Is HZnBr linear or bent?

Let ρ be the departure of the H–Zn–Br angle of HZnBr from 180°, in radians, and model the bend as motion in a whole plane with radius ρ. In cm⁻¹,

H = −7.6∇² + V, V = 6044ρ² − 582ρ⁴ + 237ρ⁶.

V was fitted to CCSD(T)/def2-TZVPP energies along a relaxed scan to ρ = 0.8 (rms error under 0.5 cm⁻¹), and K = 7.6 comes from the mass-weighted length of that path's inner part; the rounded numbers define H. Its levels E(n, ℓ) have n radial nodes and angular momentum ℓ. Bound γ = 1 − 4[E(0,1) − E(0,0)]/[E(1,0) − E(0,0)], which is −1 for a harmonic linear molecule and +1 for a rigidly bent one. All claims are about this model, not about experiment.

Bounds, including derived ones, are rounded outwards (lower ones down, upper ones up). Slacks come from the printed numbers.

V is lowest at 180°, with harmonic quantum 2√(7.6·6044) = 428.6. Put t = ρ². The uncertainty relation in sector ℓ is ⟨−∇²⟩⟨t⟩ ≥ (ℓ + 1)², so a line under V(t) gives a bound. V exceeds its tangent at t = b by (−582 + 474b + 237t)(t − b)², which is nonnegative only for b ≥ 1.22. For ℓ = 0, b = 1.228 gives −0.11 + 2√(7.6·5686.7846), so E(0,0) ≥ 415. For ℓ = 1, b = 1.23 gives −1.54 + 4√(7.6·5687.9519), so E(0,1) ≥ 830. For ℓ = 2, b = 1.23 gives −1.54 + 6√(7.6·5687.9519), so E(0,2) ≥ 1245.

From above, the radial function ρ^p exp(−kt) has ⟨tʲ⟩ = (p + 1)…(p + j)/(2k)ʲ and kinetic energy 2Kk(1 + ℓ²/p), or 2Kk at ℓ = 0. For ℓ = 0, p = 0 and k = 14 give kinetic energy 212.80000 and ⟨V⟩ = 215.85714 − 1.48469 + 0.06478, so E(0,0) ≤ 427.2373. For ℓ = 1, p = 1 and k = 14 give kinetic energy 425.60000 and ⟨V⟩ = 431.71429 − 4.45408 + 0.25911, so E(0,1) ≤ 853.1194. For ℓ = 2, p = 2 and k = 13.9 give kinetic energy 633.84000 and ⟨V⟩ = 652.23022 − 9.03680 + 0.66186, so E(0,2) ≤ 1277.6953.

Barta's bound, the least local energy Hψ/ψ of a nodeless radial function, can follow the shape of V. The function exp(−12.65252t)(1 + 0.467t)^(−3) has local energy

(427.227 + 399.207t + 98.2456t² − 49.8149t³ + 94.4302t⁴ + 51.6871t⁵)/(1 + 0.467t)²,

which dips to 427.22701 at t = 0 and 427.22726 at t = 0.24. The table gives its minimum, checked by Sturm's theorem, and each bound's slack, which is its distance to the opposite bound in the last row of the final table, relative to the zero-point energy 427.2.

ℓ | Barta's function | bound | slack | slack of the tangent | slack from above
0 | exp(−12.65252t)(1 + 0.467t)^(−3) | 427.2270 | 0.0021% | 2.9% | 0.00027%
1 | ρ exp(−12.64727t)(1 + 0.461t)^(−3) | 853.040 | 0.017% | 5.4% | 0.0012%
2 | ρ² exp(−12.5472t)(1 + 0.43t)^(−3.4) | 1277.635 | 0.012% | 7.7% | 0.0017%

E(1,0) has a node, so Barta's bound does not reach it. Write V = −646.782 + 6119.99ρ² + (223.8 + 237ρ²)(ρ² − 1.7)², and replace the square of R = ρ² − 1.7 by RPR ≤ R², where P projects on N states of the oscillator in front (and likewise for ρR, with ρ times those states), as Bazley and Fox do. That lowers every level and leaves a finite matrix. With Ritz values from above, in N + 2 states:

N | E(0,0) | E(0,1) | E(0,2) | E(1,0) | γ | time
1 | [426.70, 427.24] | [852.20, 853.12] | [1276.5, 1277.7] | [668, 1277] | [−6.1, −0.9] | 10 ms
2 | [427.23592, 427.23615] | [853.11374, 853.11420] | [1277.6876, 1277.6883] | [1275.0, 1276.4] | [−1.0095, −1.0061] | 10 ms
3 | [427.23614, 427.23615] | [853.11418, 853.11420] | [1277.6882, 1277.6883] | [1276.3894, 1276.3903] | [−1.00614, −1.00612] | 10 ms

So in this model HZnBr is close to the linear limit. E(1,0) − E(0,2), which is zero for an oscillator, lies in [−1.2989, −1.2979].

Gaps and ratios use the printed bounds unless stated. Intermediate decimals and uncertified values are each rounded from full precision. The verdict uses the row N = 3.